Ground state of 28 particles with the Coulomb repulsion 1/r on a cone

28 identical classical particles lie on the cone z = 4ρ, ρ ≤ 1 (ρ is the distance from the z axis). Each of the 378 pairs adds v = 1/r, with r the straight-line distance. Enclose the lowest energy E₀ over all configurations.

Bounds are rounded outwards (lower ones down, upper ones up). Gaps come from the printed bounds.

The tangent in r² at r = 3.06 gives v ≥ 0.49019 − 0.017451r² (rounded outwards). All points lie in a ball of squared radius 289/64, so Σ_pairs r² ≤ 3540.25, and E₀ ≥ 123. A regular 28-gon at ρ = 1 has the distances 0.224, 0.445, 0.661, 0.868, 1.064, 1.247, 1.414, 1.564, 1.693, 1.802, 1.888, 1.95, 1.987, 2. Unrounded, they give v = 4.47, 2.25, 1.51, 1.15, 0.940, 0.802, 0.707, 0.640, 0.591, 0.555, 0.530, 0.513, 0.503, 0.500, so E₀ ≤ 432.

The best of 600 numerical descents (point group C1), with its particles grouped by place on the meridian, and with distances and energies from the unrounded positions:
particles | ρ | z | azimuths φ (°) | nearest r | Σv within
1 | 0 | 0 | – | 0.3 | 0
1 | 0.073 | 0.291 | 96 | 0.3 | 0
1 | 0.152 | 0.607 | 271 | 0.388 | 0
1 | 0.225 | 0.898 | 68 | 0.47 | 0
1 | 0.294 | 1.175 | 220 | 0.574 | 0
2 | 0.37 to 0.4 | 1.48 to 1.59 | 114 341 | 0.65 to 0.69 | 1.41
1 | 0.494 | 1.976 | 231 | 0.798 | 0
3 | 0.56 to 0.59 | 2.24 to 2.37 | 49 148 316 | 0.8 to 0.83 | 3.20
1 | 0.743 | 2.972 | 235 | 0.881 | 0
4 | 0.77 to 0.79 | 3.1 to 3.18 | 17 91 167 303 | 0.87 to 0.93 | 5.17
12 | 1 | 4 | 0 30 60 90 120 150 180 210 240 270 300 330 | 0.51 to 0.52 | 59.81
Pairs between rows add 179.37. The total, verified and rounded up, gives E₀ ≤ 249.0.

Let K(x, x′) = Σ_m K_m(s, s′) cos m(φ − φ′), s being the place on the meridian. If each K_m is a positive semidefinite form in a few functions of s, then Σ_ij K, with i = j included, is a sum of squares. Subtracting it and sharing the one-body terms among the pairs gives E₀ ≥ 378 min [v − 2K(x, x′) + W(x) + W(x′)] with W = −K(x, x)/27. With functions adapted to the trial configuration above, a semidefinite program picks K at sampled positions, and the minimum is then bounded rigorously on small cells that cover all positions. Its dual, the relaxed optimum, is a pair distribution that no configuration need have. The table gives its (uncertified) particle count and mean z in zones cut midway between the rows above. Gaps are relative to 28a|v′(a)| = 54.2, with a = 0.517 the median nearest distance.
functions for m = 0, 1, … | relaxed optimum | lower bound | gap | seconds
7 3 2 | 3.14 at ≈0, 0.02 at 0.28, 0.63 at 0.64, 0.71 at 0.99, 2.38 at 1.15, 0.73 at 1.69, 0.2 at 2.01, 3.35 at 2.29, 1.07 at 2.89, 0.3 at 3.21, 15.47 at 3.96 | 223.5 | 47% | 4.3
9 5 3 2 1 | 2.28 at ≈0, 0.03 at 0.4, 2.05 at 0.69, 0.62 at 0.88, 0.05 at 1.21, 2.68 at 1.56, 0.99 at 1.94, 2.32 at 2.53, 2.37 at 2.79, 0.9 at 3.29, 13.71 at 3.98 | 238.1 | 20% | 5.4
12 9 6 5 3 2 1 | 1.79 at ≈0, 0.2 at 0.35, 1.94 at 0.61, 0.17 at 1.01, 1.66 at 1.24, 1.21 at 1.55, 1.54 at 1.99, 2.03 at 2.29, 3.11 at 2.9, 1.61 at 3.2, 12.74 at 3.99 | 244.8 | 7.7% | 5.8
13 12 11 9 7 6 4 3 2 1 1 | 1.53 at ≈0, 0.35 at 0.39, 1.48 at 0.52, 0.35 at 0.88, 1.74 at 1.12, 1.87 at 1.63, 1 at 1.91, 2.98 at 2.37, 1 at 2.92, 3.8 at 3.16, 11.9 at 3.99 | 247.0 | 3.7% | 13
13 12 12 11 10 8 6 5 3 3 1 1 | 1.52 at ≈0, 0.33 at 0.38, 1.49 at 0.52, 0.53 at 0.91, 1.62 at 1.13, 1.83 at 1.63, 1 at 1.9, 2.99 at 2.37, 0.73 at 2.9, 4.08 at 3.15, 11.88 at 3.99 | 247.0 | 3.7% | 12

A harmonic costs nothing on a thin ring where its own sum vanishes. On the trial's largest row, the unrounded angles give Σ_ij cos m(φ − φ′) = 2×10⁻⁵, 0.002, 0.001, 0.0002, 0.001, 1×10⁻⁵, 0.002, 0.0007, 0.01, 0.06, 0.002 for m = 1 to 11. Of the best kernel's gap of 2.0 (with shares from unrounded values), 16% is the trial's Σ_ij K, led by m = 0 (15%). Passing from sampled positions to whole cells loses 53%, and the rest is pairs above the minimum.

The number n of particles with z < 3.625 is 16 in the trial and 16.12 in the best kernel's relaxed optimum. Once n is fixed, pairs with two, one or no particles there can have separate minima. For n = 16 a new kernel gives 120 × 0.6512 + 192 × 0.6563 + 66 × 0.6578 ≥ 247.5. One more kernel is made for n = 0 to 15 together and one for n = 17 to 28 together (31 s in all), and each n takes the best bound from any kernel, the earlier ones included:
n | E, at least
0 to 13 | 249.6
14 | 248.8
15 | 248.0
16 | 247.5
17 | 247.8
18 | 248.3
19 | 248.8
20 to 28 | 249.4
Bounds above 249.0 rule out all but n = 14 to 19 for a ground state. In all, 247.5 ≤ E₀ ≤ 249.0, a gap of 2.8% against the tangent's 232%.